Bose–Hubbard model on the nbo net at fixed chemical potential: moment bootstrap

Each site of the infinite nbo net (the face and edge centres of a cubic lattice, with square-planar bonds) holds any number of bosons, n = b†b. A site has 4 neighbours.
H = −Σ_⟨ij⟩ (b_i†b_j + h.c.) + 20 Σ n_i(n_i − 1) − 16 Σ n_i.
Bound e, the lowest energy per site over all particle numbers.

Bounds and proved ranges are rounded outwards (lower ends down, upper ends up). Gaps come from the rounded bounds.

For a first lower bound, dropping (b_i − b_j)†(b_i − b_j) ≥ 0 from every bond leaves 20n(n − 1) − 20n on each site. For n = 0, 1, 2, … this convex function starts 0, −20, 0, 60, so e ≥ −20.

Trial states give the upper bounds −16 from mean-field theory, which has n = 1; −16.0749 from a product of clusters of 4 sites. A pair gas starts from n = 1 everywhere, with energy −16. Exciting a bond to the normalized first-order correction to its two sites costs Δ = 40, with matrix element τ = 2. Let ψ be the square root of a distribution that excites disjoint bonds with weight y² each, y = 0.049. As ψ ≥ 0 and no off-diagonal element of H is positive, other hops can be dropped, and a bond that is excited with probability w adds at most w(Δ − 2τ/y). The monomer–dimer recursion gives w ≥ 0.0023614. With 2 bonds per site that adds at most −0.19662, so e ≤ −16.1966.

The bootstrap works with the moments of a large periodic lattice's ground state, which stays a ground state when averaged over the space group, complex conjugation and the global phase. Let 1 be a neighbour of site 0, and average over the choices. Then
e = −16⟨n⟩ + 20⟨b†²b²⟩ − 4⟨b₀†b₁⟩.
Minimizing this under constraints that the ground state obeys gives a lower bound. For any operators O, the matrix ⟨O†O′⟩ is positive (positivity), and ⟨[H, O]⟩ = 0 (stationarity). As no O can lower the energy, the matrix G(O, O′) = ½⟨O†[H, O′] + O′†[H, O]⟩ is positive too (stability). For example,
G(b, b) = 16⟨n⟩ − 40⟨b†²b²⟩ + 4⟨b₀†b₁⟩
G(b†, b†) = −16 + 64⟨n⟩ + 40⟨b†²b²⟩ − 4⟨b₀†b₁⟩
G(n, n) = 4⟨b₀†b₁⟩
G(b², b²) = −8⟨b†²b²⟩ − 80⟨b†³b³⟩ + 8⟨b₀†²b₀b₁⟩
G(b†b², b†b²) = −24⟨b†²b²⟩ − 104⟨b†³b³⟩ − 40⟨b†⁴b⁴⟩ + 8⟨b₀†²b₀b₁⟩ + 4⟨b₀†³b₀²b₁⟩
G(b†², b†²) = 16 + 512⟨n⟩ + 488⟨b†²b²⟩ + 80⟨b†³b³⟩ − 16⟨b₀†b₁⟩ − 8⟨b₀†²b₀b₁⟩
G(b, b†b²) = −24⟨b†²b²⟩ − 40⟨b†³b³⟩ + 4⟨b₀†²b₀b₁⟩

The first rung is positivity for the operators 1, b₀², b₀³, and b, b† and n on site 0 and its 4 neighbours. Later rungs add stationarity and stability, which grow with the moments in use, and these groups of operators with their adjoints (not counting any that the first rung has):
hops (8 operators): b_i†b_j, n_j on bonds at site 0
far (24 operators): b within two steps
two-step (36 operators): b_i†b_k for two-step paths that contain site 0
cubics (42 operators): b_i, n_i b_i, n_i b_j, b_i†b_j² on the hops' bonds
pairs (17 operators): b_i², b_i b_j there
quartics (25 operators): b_i†²b_i², b_i†²b_i b_j, n_i n_j there
integers: ⟨O†(n₀ − m)(n₀ − m − 1)O′⟩ is positive, for m = 0…3 and O of degree 2 or less
Each dual certificate is checked in interval arithmetic. Its residual is controlled by a priori bounds ⟨b†ᵏbᵏ⟩ ≤ 1.5, 0.75, 0.13, 0.047, … for k = 1, 2, …, which follow from G(bᵏ, bᵏ) ≥ 0.

Each row keeps the earlier constraints. Where there was a choice, the first column shows the gap that each candidate would leave, and the best was taken. Gaps to −16.1966 are relative to the size of the best trial state's retained hopping energy, which is 0.386.
gap if added | added | moments | largest matrix | e ≥ | gap | seconds (other candidates excluded)
– | first rung | 9 | 6 | −20.0001 | 985% | 0.02
– | stationarity and stability | 15 | 6 | −20.0001 | 985% | 0.02
hops 109%, far 985%, two-step 546%, cubics 57%, pairs 983%, quartics 852%, integers 984% | cubics | 57 | 26 | −16.4185 | 57% | 0.06
hops 26%, far 48%, two-step 44%, pairs 54%, quartics 27%, integers 19% | integers | 87 | 26 | −16.2715 | 19% | 0.1
hops 19%, far 7.4%, two-step 19%, pairs 19%, quartics 19% | far | 137 | 38 | −16.2252 | 7.4% | 0.3
hops 7.3%, two-step 7.4%, pairs 7.1%, quartics 7.4% | pairs | 160 | 38 | −16.2240 | 7.1% | 0.6
hops 7.1%*, two-step 7.1%, quartics 6.5% | quartics | 185 | 38 | −16.2218 | 6.5% | 0.3
hops 5.6%, two-step 5.6% | two-step | 497 | 67 | −16.2183 | 5.6% | 2
– | hops | 499 | 75 | −16.2142 | 4.6% | 1
The last rung has 55 stationarity equations. Its gap is 52% without stability, 8.1% without cubics, 7.1%* without quartics, 6.8% without far, 5.6% without two-step, 5.6% without hops, 4.7% without stationarity and still 4.6% without integers or without pairs. An asterisk means that the solver stalled short of the optimum, and the entry is the best that was certified with those constraints or some of them.

Some optimal moments of the first and last rungs follow. They are uncertified, and quantities at an optimum use their unrounded values. Extremizing a moment on the last rung, with the energy held below the best trial state's, proves a range for it. A dash marks a first-rung moment that isn't in e.
moment | first rung | last rung | proved range
⟨n⟩ | 1.0000 | 0.9995 | 0.9965 to 1.0007
⟨b†²b²⟩ | 0.0000 | 0.0123 | 0.0093 to 0.0137
⟨b₀†b₁⟩ | 1.000 | 0.117 | 0.096 to 0.130
⟨n₀n₁⟩ | – | 0.9961 | 0.9894 to 0.9989
⟨b†³b³⟩ | – | 0.00005 | 0.0000001 to 0.00013
At the last optimum, G(b, b†b²)² ≤ G(b, b) G(b†b², b†b²) reads 0.0599² ≤ 16.0 × 0.176. The bounds leave open whether the density is exactly 1. Maximizing e under the same constraints, with no trial state, gives e ≤ −16.1366. In all, −16.2142 ≤ e ≤ −16.1966. Fitted to the last rung's moments, the operator A ≈ b₀ + 61.1n₀b₀ − 2.53 Σ_j b_j − 0.56n₀ Σ_j b_j − 1.54 Σ_j n_j b_j has ⟨A†A⟩ = 0.069 before rounding, against 1.0 for its first term alone, so its square is a nearly tight constraint.

With stationarity, stability, cubics, integers and far added, at other chemical potentials:
coefficient of Σ n | e ≥ | trial state's e | ⟨n⟩
−6 | −6.240 | −6.196 | 0.962 to 1.002
−26 | −26.228 | −26.196 | 0.9987 to 1.0087
−36 | −37.86 | −36.81 | 1.09 to 1.66